Do 5pσ and 5gσ cross in ClNa²⁷⁺?

An electron in ℝ³ has H = −½Δ − 17/r_A − 11/r_B in atomic units, with A and B fixed R apart. In ξ = (r_A+r_B)/R and η = (r_B−r_A)/R, the level 5pσ has axial angular momentum m = 0, 3 nodes in ξ and one node in η, and 5gσ has m = 0, no node in ξ and 4 nodes in η (the names are those of the united atom). Are their energies E(R) ever equal?

Bounds are rounded outwards (lower ones down, upper ones up). The column "apart by at least" and the percentage come from the printed bounds.

5pσ starts from charge 28's 5p as −392/25 − 156.4R². 4sσ and 5pσ never cross, so at large R they end at −289/32 (n = 4 on A) and −289/50 (n = 5 on A), 5pσ with parabolic numbers n₁ = 3, n₂ = 1. There it is about −289/50 − 11/R + 165/(17R²).
5gσ starts from charge 28's 5g as −392/25 − 3.385R². 1sσ, 2pσ, 3dσ, 4fσ and 5gσ never cross, so at large R they end at −289/2 (n = 1 on A), −121/2 (n = 1 on B), −289/8 (n = 2 on A), −289/18 (n = 3 on A) and −121/8 (n = 2 on B), 5gσ with parabolic numbers n₁ = 0, n₂ = 1. There it is about −121/8 − 17/R − 51/(11R²).
These series put 5pσ lower at small R and 5gσ lower at large R.

With E = −2p²/R², 2r_Ar_B(H−E) is the sum of X = −∂(ξ²−1)∂ + p²(ξ²−1) − 28Rξ on ξ > 1 and Y = −∂(1−η²)∂ + p²(1−η²) − 6Rη on |η| < 1. 5pσ pairs X's fourth eigenvalue α with Y's second β, and 5gσ the lowest with the fifth. As α + β grows with p and vanishes at the level, a level is above a trial energy exactly when its α + β > 0 there. On Laguerre and Legendre series, X and Y are diagonal plus a sum of squares. Dropping the squares beyond a cut gives exact floors under α and β, and zeroing the coefficients beyond it gives ceilings.
At R = 0.2 and p = 0.57, 5pσ has α ≤ −2.4 and β ≤ 2.3, so α + β ≤ −0.1; 5gσ has α ≥ −19.6 and β ≥ 20.1, so α + β ≥ 0.5. So 5pσ < −2(0.57/0.2)² < 5gσ.
At R = 0.35 and p = 0.98, 5pσ has α ≥ −2.5 and β ≥ 2.8, so α + β ≥ 0.3; 5gσ has α ≤ −21.1 and β ≤ 20.6, so α + β ≤ −0.5. So 5gσ < −2(0.98/0.35)² < 5pσ.
Hence they cross between 0.2 and 0.35. At 0.35, cuts at N Laguerre and L Legendre terms give:
N | L | 5gσ | 5pσ | apart by at least | time
5 | 6 | [−16.4, −16.1] | [−18.6, −15.3] | overlap | 10 ms
6 | 6 | [−16.37, −16.12] | [−16.37, −15.37] | overlap | 10 ms
7 | 6 | [−16.37, −16.12] | [−15.38, −15.37] | 0.74 | 10 ms

Bisecting [0.2, 0.35], with cuts that enclose each level to 1/30 of their difference before rounding:
R | 5pσ | 5gσ | lower | N, L (each the larger of the two levels')
0.3 | [−15.76, −15.75] | [−16.01, −16.00] | 5gσ | 8, 7
0.25 | [−16.15, −16.13] | [−15.90, −15.89] | 5pσ | 8, 7
0.28 | [−15.913, −15.912] | [−15.959, −15.957] | 5gσ | 8, 7
0.26 | [−16.07, −16.06] | [−15.92, −15.91] | 5pσ | 8, 7
0.27 | [−15.989, −15.988] | [−15.938, −15.936] | 5pσ | 8, 7
0.275 | [−15.9508, −15.9507] | [−15.9470, −15.9469] | 5pσ | 8, 8
0.278 | [−15.929, −15.927] | [−15.954, −15.953] | 5gσ | 8, 8
0.276 | [−15.9432, −15.9431] | [−15.9490, −15.9489] | 5gσ | 8, 8
0.2755 | [−15.94697, −15.94696] | [−15.94797, −15.94794] | 5gσ | 8, 8
A crossing lies in [0.275, 0.2755], a range of 0.18%. The product RE falls as R grows, by the virial theorem, so the energy there is between 0.2755×(−15.947)/0.275 ≥ −15.976 and 0.275×(−15.95)/0.2755 ≤ −15.921, using long cuts for 5pσ's floor at 0.2755 and its ceiling at 0.275.

There, uncertified, 5pσ has kinetic energy 13.9, ⟨ξ⟩ = 3.60 and ⟨η⟩ = −0.25 in its eigenfunctions of X and Y, and 5gσ has 16.5, 5.71 and −0.02, so the slopes differ by 2.6/0.275 ≈ 9.5. Both have m = 0, yet the non-crossing rule fails, because α is a further conserved quantity: about −2.51 for 5pσ and −20.3 for 5gσ.

Since RE falls, on a stretch [x, y] the difference 5pσ − 5gσ is at least (y × 5pσ's floor at y − x × 5gσ's ceiling at x)/y:
on [0.52, 0.6], (0.52×16.7 − 0.6×13.7)/0.6 ≥ 0.773;
on [0.465, 0.52], (0.465×16.5 − 0.52×14.2)/0.52 ≥ 0.554;
on [0.426, 0.465], (0.426×16.3 − 0.465×14.6)/0.465 ≥ 0.332;
on [0.397, 0.426], (0.397×16.2 − 0.426×14.9)/0.426 ≥ 0.197;
on [0.375, 0.397], (0.375×16.1 − 0.397×15.1)/0.397 ≥ 0.107;
on [0.358, 0.375], (0.358×16.1 − 0.375×15.2)/0.375 ≥ 0.170;
on [0.35, 0.358], (0.35×16.12 − 0.358×15.32)/0.358 ≥ 0.439.
That excludes a crossing from 0.35 to 0.6.